Closed-form bounds for a benzenoid C₃₃H₁₉ radical of eight rings in the Hubbard model

The molecule is C₃₃H₁₉, with the SMILES [CH]1C=CC=C2C=CC3=CC4=CC5=C6C=CC7=CC=CC=C7C6=CC6=CC=CC(=C65)C4=CC3=C12. Its 33 carbons, numbered in that order, have one π orbital each, and the 40 bonds are 1–2–…–29, 30–31–32–33, 1–33, 5–33, 8–32, 10–30, 12–29, 13–22, 16–21, 24–29 and 28–30. The Hamiltonian is H = −t Σ hᵢⱼ + U Σ nᵢ↑nᵢ↓, where hᵢⱼ = Σσ (c†ᵢσ cⱼσ + h.c.) hops along a bond. Here t = 1 and U = 3, so energies are in units of t.

We bracket E₀, the lowest energy of this finite lattice model with 33 π electrons, from the bond graph and its spectrum. Working figures are rounded, while bounds come from interval arithmetic.

Bounds are rounded outwards (lower ones down, upper ones up), and working figures to the nearest. Gaps and percentages come from the printed bounds.

The graph is bipartite, with the 17 atoms 1, 3, 5, 7, 9, 11, 13, 15, 17, 19, 21, 23, 25, 27, 29, 30 and 32 on one sublattice and 16 on the other, so by Lieb's theorem the ground state has spin 1/2. Its adjacency matrix A has one zero eigenvalue, and the others are ±x, where y = x² solves y¹⁶ − 40y¹⁵ + 719y¹⁴ − … + 6505 = 0. So x = 2.60727, 2.44115, 2.27168, 2.00099, 1.83238, 1.68073, 1.47234, 1.45046, 1.29353, 1.27576, 1.11122, 1, 0.91567, 0.72931, 0.67483 and 0.51290. Dropping the repulsion gives E₀ ≥ −2Σx ≥ −46.541.

At half filling the repulsion equals 1.5Σ(nᵢ − 1)². Give each atom all of its repulsion and half of each hop. Its d neighbours act as one orbital with hopping √d/2, so that star's lowest energy is 0.75 − √(0.5625 + d). With 19 of degree 2 and 14 of degree 3, E₀ ≥ −19×0.8508 − 14×1.1375 = −32.0902.

Langer and Mattis's bound splits H − 24.75 by spin, into two copies of Tσ + 0.75Σsᵢ(nᵢσ − ½), where Tσ is one spin's hopping and sᵢ = 2nᵢ,−σ − 1 = ±1 is conserved. With s the diagonal matrix of those signs, each is at least −½tr√(A² + 0.5625 − 0.75(As + sA)). Changing sign on one sublattice reverses only the last term, so by concavity it can be dropped:
E₀ ≥ 24.75 − tr√(A² + 0.5625) ≈ 24.75 − 2(2.7130 + 2.5538 + 2.3923 + 2.1369 + 1.9799 + 1.8405 + 1.6524 + 1.6329 + 1.4952 + 1.4799 + 1.3406 + 1.2500 + 1.1836 + 1.0461 + 1.0089 + 0.9086) − 0.75 = −29.2292, and the certified bound is E₀ ≥ −29.230.

For upper bounds, let the two spins fill the negative levels of −A with opposite staggered potentials ±Δ. At Δ = 0.8, with ω = √(x² + Δ²), each eigenvalue ±x contributes −x²/ω to the hopping energy and Δ/ω to the total staggered moment.

x | eigenvalues | ω | x²/ω | Δ/ω
2.60727 | 2 | 2.727 | 2.493 | 0.293
2.44115 | 2 | 2.569 | 2.320 | 0.311
2.27168 | 2 | 2.408 | 2.143 | 0.332
2.00099 | 2 | 2.155 | 1.858 | 0.371
1.83238 | 2 | 1.999 | 1.680 | 0.400
1.68073 | 2 | 1.861 | 1.518 | 0.430
1.47234 | 2 | 1.676 | 1.293 | 0.477
1.45046 | 2 | 1.656 | 1.270 | 0.483
1.29353 | 2 | 1.521 | 1.100 | 0.526
1.27576 | 2 | 1.506 | 1.081 | 0.531
1.11122 | 2 | 1.369 | 0.902 | 0.584
1.00000 | 2 | 1.281 | 0.781 | 0.625
0.91567 | 2 | 1.216 | 0.690 | 0.658
0.72931 | 2 | 1.083 | 0.491 | 0.739
0.67483 | 2 | 1.047 | 0.435 | 0.764
0.51290 | 2 | 0.950 | 0.277 | 0.842
0.00000 | 1 | 0.800 | 0.000 | 1.000

The hopping energy is −40.664, and the moment per atom is m = 0.5373. Each atom's double occupancy is (1 − mᵢ²)/4, and uneven moments only lower the total, so this spin-density wave's repulsion is at most 24.75(1 − m²) ≈ 17.605, and E₀ ≤ −23.059. A self-consistent unrestricted determinant reaches −23.126, with |n↑ − n↓| = 0.63 (9, 23), 0.62 (11), 0.61 (31), 0.60 (6, 7, 15, 25), 0.59 (4, 14, 17, 27), 0.58 (1, 20), 0.57 (2, 3, 19), 0.56 (18, 26), 0.48 (12, 13, 22, 30, 32), 0.47 (21, 28, 33) and 0.46 (5, 8, 10, 16, 24, 29) on the atoms in brackets.

A product of singlets puts the six-electron ground state on the hexagons {1, 2, 3, 4, 5, 33}, {8, 9, 10, 30, 31, 32}, {12, 13, 22, 23, 24, 29} and {16, 17, 18, 19, 20, 21} (at most −4.4333 each) and the two-electron one on 6–7, 14–15, 25–26 and 27–28 (1.5 − √6.25 = −1.0000 each), and leaves one electron on atom 11. The other 12 bonds average to zero, so E₀ ≤ −21.733.

With the unrestricted determinant, −29.230 ≤ E₀ ≤ −23.126, a gap of 26% of that state's binding energy from separate atoms. Redoing the closed-form constructions at other U gives:

U | E₀ ≥ | ≤ spin-density wave | ≤ product of singlets | gap to the best of these
0.5 | −42.752 | −42.419 | −36.163 | 0.79%
1 | −39.374 | −38.298 | −32.650 | 2.8%
2 | −33.710 | −30.118 | −26.581 | 12%
4 | −25.647 | −18.302 | −17.988 | 40%
8 | −16.718 | −9.758 | −10.080 | 66%
16 | −9.450 | −4.968 | −5.226 | 81%